Ground-state phase diagram of the 4-state Potts model on the chain

The infinite chain has a site at every integer x, and R is the distance between two sites. Each site has one of 4 colours s, and H = Σ J δ(sᵢ, sⱼ), counting each pair once, with couplings labelled by symmetry class.

class | R² | example | pairs per site
1 | 1 | 0 to 1 | 1
2 | 4 | 0 to 2 | 1
5 | 25 | −4 to 1 | 1

Bound the ground-state energy per site, E₀, for all real J₁, J₂ and J₅.

With spatial averages P = ⟨δ(sᵢ, sⱼ)⟩, the energy per site is E = J₁P₁ + J₂P₂ + J₅P₅. An inequality that holds in every state of a small cluster can be averaged over all the cluster's symmetry images. That makes it a linear constraint on these moments in any configuration, periodic or not. Below, a, b, c, … are the values on a cluster's sites, in order, and brackets give the classes of their pairs.

On the straight row a at 0, b at 1, c at 2 [ab, bc in class 1; ac in 2], weights 1, −1, 1 give ⟨Σ N²⟩ = 3 − 4P₁ + 2P₂ ≥ 1, or L₁ = 1 − 2P₁ + P₂ ≥ 0. Here N is the total weight of the sites of one colour, and 4 integers with a given sum have the least Σ N² when as equal as possible.
On the straight row a at 3, b at 2, c at 0, d at −2 [ab in 1; bc, cd in 2; da in 5], one of a = b, b = c, c = d, d ≠ a must fail. Their failure rates obey (1 − P₁) + 2(1 − P₂) + (P₅) ≥ 1, or L₂ = 2 − P₁ − 2P₂ + P₅ ≥ 0.
On the straight row a at 0, b at −2, c at 3, d at 1 [da in 1; ab, cd in 2; bc in 5], one of a = b, b = c, c = d, d ≠ a must fail. Their failure rates obey 2(1 − P₂) + (1 − P₅) + (P₁) ≥ 1, or L₃ = 2 + P₁ − 2P₂ − P₅ ≥ 0.
On the straight row a at −2, b at −1, c at 0, d at 1, e at 2, f at 3, with [ab] for δ(a, b), add these lines, whose means follow the arrows:
  2([ab] + [bc] + [cd] + [de] + [ef]) → 10P₁
  3([ac] + [df]) + 2([bd] + [ce]) → 10P₂
  −4[af] → −4P₅
  2[be] − ([ad] + [cf]) → 0, in a further class 3, with R² = 9
Over 4⁶ states the least sum is −2, so L₄ = 1 + 5P₁ + 5P₂ − 2P₅ ≥ 0.
On the sites of L₄, add:
  −2([ab] + [bc] + [cd] + [de] + [ef]) → −10P₁
  3([ac] + [df]) + 2([bd] + [ce]) → 10P₂
  −2[af] → −2P₅
  2[be] − ([ad] + [cf]) → 0, in class 3
Over 4⁶ states the least sum is −6, so L₅ = 3 − 5P₁ + 5P₂ − P₅ ≥ 0.
On the sites of L₄, add:
  2([ab] + [bc] + [cd] + [de] + [ef]) → 10P₁
  −2([bd] + [ce]) − 3([ac] + [df]) → −10P₂
  −6[af] → −6P₅
  [ad] + [cf] − 2[be] → 0, in class 3
Over 4⁶ states the least sum is −10, so L₆ = 5 + 5P₁ − 5P₂ − 3P₅ ≥ 0.

These, with the obvious P₁ ≥ 0, P₂ ≥ 0, P₅ ≥ 0 and 1 − P₅ ≥ 0, enclose a polytope with 13 vertices. As E is linear, its least value at a vertex bounds E₀ from below.

vertex | k with Lₖ = 0 | P₁ | P₂ | P₅ | E
I | 1, 2, 3 | 1 | 1 | 1 | J₁ + J₂ + J₅
II | 2, 3, 6 | 0 | 1 | 0 | J₂
III | – | 0 | 0 | 0 | 0
IV | 1, 5 | 1/2 | 0 | 1/2 | (J₁ + J₅)/2
V | 1, 5 | 3/5 | 1/5 | 1 | (3J₁ + J₂ + 5J₅)/5
VI | 5 | 2/5 | 0 | 1 | (2J₁ + 5J₅)/5
VII | 3, 6 | 1/5 | 3/5 | 1 | (J₁ + 3J₂ + 5J₅)/5
VIII | 4 | 1/5 | 0 | 1 | (J₁ + 5J₅)/5
IX | 6 | 0 | 2/5 | 1 | (2J₂ + 5J₅)/5
X | 4 | 0 | 1/5 | 1 | (J₂ + 5J₅)/5
XI | 1 | 1/2 | 0 | 0 | J₁/2
XII | 4 | 0 | 0 | 1/2 | J₅/2
XIII | 1, 2 | 4/5 | 3/5 | 0 | (4J₁ + 3J₂)/5

Periodic structures realize these:
I: colour 1 everywhere.
II: colour 1 where x ≡ 0 mod 2; otherwise colour 2 (2-site cell).
III: colour 1 where x ≡ 0 mod 3; colour 2 for 2; otherwise colour 3 (3-site cell).
IV: colour 1 where x ≡ 0, 1 mod 4; otherwise colour 2 (4-site cell).
V: colour 1 where x ≡ 0, 1 mod 5; otherwise colour 2 (5-site cell).
VI: colour 1 where x ≡ 0 mod 5; colour 2 for 1, 2; otherwise colour 3 (5-site cell).
VII: colour 1 where x ≡ 0, 2 mod 5; otherwise colour 2 (5-site cell).
VIII: colour 1 where x ≡ 0 mod 5; colour 2 for 4; colour 3 for 1; otherwise colour 4 (5-site cell).
IX: colour 1 where x ≡ 0 mod 5; colour 2 for 1, 3; otherwise colour 3 (5-site cell).
X: colour 1 where x ≡ 0 mod 5; colour 2 for 2; colour 3 for 4; otherwise colour 4 (5-site cell).
XI: colour 1 where x ≡ 0, 1 mod 8; colour 2 for 6, 7; colour 3 for 4, 5; otherwise colour 4 (8-site cell).
XII: colour 1 where x ≡ 0, 3 mod 8; colour 2 for 4, 7; colour 3 for 1, 6; otherwise colour 4 (8-site cell).
XIII: colour 1 where x ≡ 0, 1, 2, 3, 4 mod 10; otherwise colour 2 (10-site cell).

As all 13 are realized, the bound is always exact. A realized vertex is a ground state wherever no adjacent vertex (in brackets) is lower, for example:
VII: 2J₁ + J₂ ≥ 0 (I), 2J₂ ≥ J₁ + 5J₅ (II), J₁ + J₂ ≤ 0 (IX).
VIII: J₁ ≥ 0 (VI), J₂ ≥ J₁ (X), 2J₁ + 5J₅ ≤ 0 (XII).
IX: 3J₂ ≥ 5J₅ (II), J₁ + J₂ ≥ 0 (VII), J₂ ≤ 0 (X).
X: J₁ ≥ J₂ (VIII), J₂ ≥ 0 (IX), 2J₂ + 5J₅ ≤ 0 (XII).
XI: J₁ ≤ 0 (III), J₅ ≥ 0 (IV), J₁ + 2J₂ ≥ 0 (XIII).
XII: J₅ ≤ 0 (III), 2J₁ + 5J₅ ≥ 0 (VIII), 2J₂ + 5J₅ ≥ 0 (X).
XIII: J₁ + 2J₂ + 5J₅ ≥ 0 (I), J₂ ≥ 2J₁ (II), J₁ + 2J₂ ≤ 0 (XI).

The last table starts from the box in which each moment has its own range, and admits the Lₖ by cluster size. It counts the region's vertices and those that a structure realizes. The searches whose results were kept took 0.04 s, with candidate clusters and inequalities already listed.

inequalities | vertices | realized | relative volume
none | 8 | 3 | 1.69
up to 3 sites | 8 | 4 | 1.27
up to 4 sites | 8 | 5 | 1.01
up to 6 sites | 13 | 13 | 1.00